Laser alignment of singlet PbF₂ at 200 GW/cm²

Treat singlet PbF₂ as a rigid rotor with polarizabilities 6.44, 6.03 and 4.54 Å³ along its principal axes of inertia a, b and c (B3LYP/def2-TZVPPD), in a linearly polarized, nonresonant laser. With no angular momentum about the polarization, a state is a function of the polarization's direction n = (x, y, z) in that frame. In GHz, with L = −i n×∇ on the unit sphere, rounded rotational constants, a coupling of 0.3163 per Å³·GW/cm² and an isotropic shift dropped,

H = 8.47 L_x² + 5.61 L_y² + 3.37 L_z² − 120x² − 94y².

Ignoring nuclear spin, bound the ground level E, the distance δ to the lowest level that is odd under n → −n, and the alignment ⟨x²⟩. All claims are about this model, not about experiment.

Bounds, including derived ones, are rounded outwards (lower ones down, upper ones up). Percentages come from the printed numbers.

Write X = x², Y = y² and Z = z², so that X + Y + Z = 1. Since ‖(iL_x − w·yz)ψ‖² ≥ 0, L_x² ≥ w(Z − Y) − w²YZ for any real w, and cyclically for the other axes. The choices w = (−1.73, 3.9, −2.29) give

8.47 L_x² ≥ −14.6531(Z − Y) − 25.349863YZ,
5.61 L_y² ≥ 21.879(X − Z) − 85.3281ZX,
3.37 L_z² ≥ −7.7173(Y − X) − 17.672617XY,

so H ≥ U ≈ −90.404X − 87.064Y − 36.532Z − 25.35YZ − 85.328ZX − 17.673XY. A quadratic on a triangle is lowest at a corner, or at a stationary point of an edge or of the inside. The corners give −90.404, −87.064 and −36.532, and the stationary points −93.303 at (0.816, 0, 0.184) and −93.310 at (0.594, 0.406, 0). Hence E ≥ −93.31, where the potential alone gives −120.

The table shows what each square is worth, with the other w's optimized again. If the w's add to zero, U is the local energy of the exponential of a quadratic form, as in Barta's method. Slack is the distance to the best upper bound below, −90.14645527, relative to the zero-point energy 29.9.

choice | bound | slack
all three free | −93.31 | 11%
sum zero: (−1.666, 3.9, −2.234) | −93.36 | 11%
without 8.47 L_x² | −96.18 | 20%
without 5.61 L_y² | −107.3 | 57%
without 3.37 L_z² | −97.74 | 25%

Here the third free parameter gains almost nothing over Barta's form.

From above, |x|³ has ⟨x²⟩ = 7/9 and energy 8.98·9/5 − 120·7/9 − 94/9, so E ≤ −87.61, too high by 8.5% of the zero-point energy. To converge, keep the spherical harmonics of one parity up to degree J (Ritz's upper bound), and among the rest replace the potential by −120. That lowers H and leaves only degree J + 2 coupled, while higher degrees lie above 3.37(J + 4)(J + 5) − 120.

J (even, odd) | E | odd level | δ | time
0, 1 | [−111, −71] | [−97, −81] | [−26, 30] | 10 ms
2, 3 | [−91.2, −88.6] | [−89.29, −88.85] | [−0.7, 2.4] | 10 ms
4, 5 | [−90.156, −90.113] | [−89.1625, −89.1579] | [0.950, 0.999] | 10 ms
6, 7 | [−90.14650, −90.14622] | [−89.161713, −89.161693] | [0.98450, 0.98481] | 20 ms
8, 9 | [−90.14645604, −90.14645527] | [−89.161710487, −89.161710447] | [0.984744, 0.984746] | 30 ms

This passes the three squares at J = 2. Without the laser δ would be 8.98, so it is now 0.11 of that. E is concave in the coefficient 120 of −x², with slope −⟨x²⟩. It is at least −89.4596 at 119 and −90.838 at 121, and at most −90.1464 midway. So (−89.4596 + 90.1464)/1 ≤ ⟨x²⟩ ≤ (−90.1464 + 90.838)/1, and the a axis of singlet PbF₂ has 0.6868 ≤ ⟨x²⟩ ≤ 0.6916. The last Ritz state has means (0.689, 0.196, 0.115) for (X, Y, Z), uncertified.

Gaps and ratios use the printed bounds unless stated. Intermediate decimals and uncertified values are each rounded from full precision.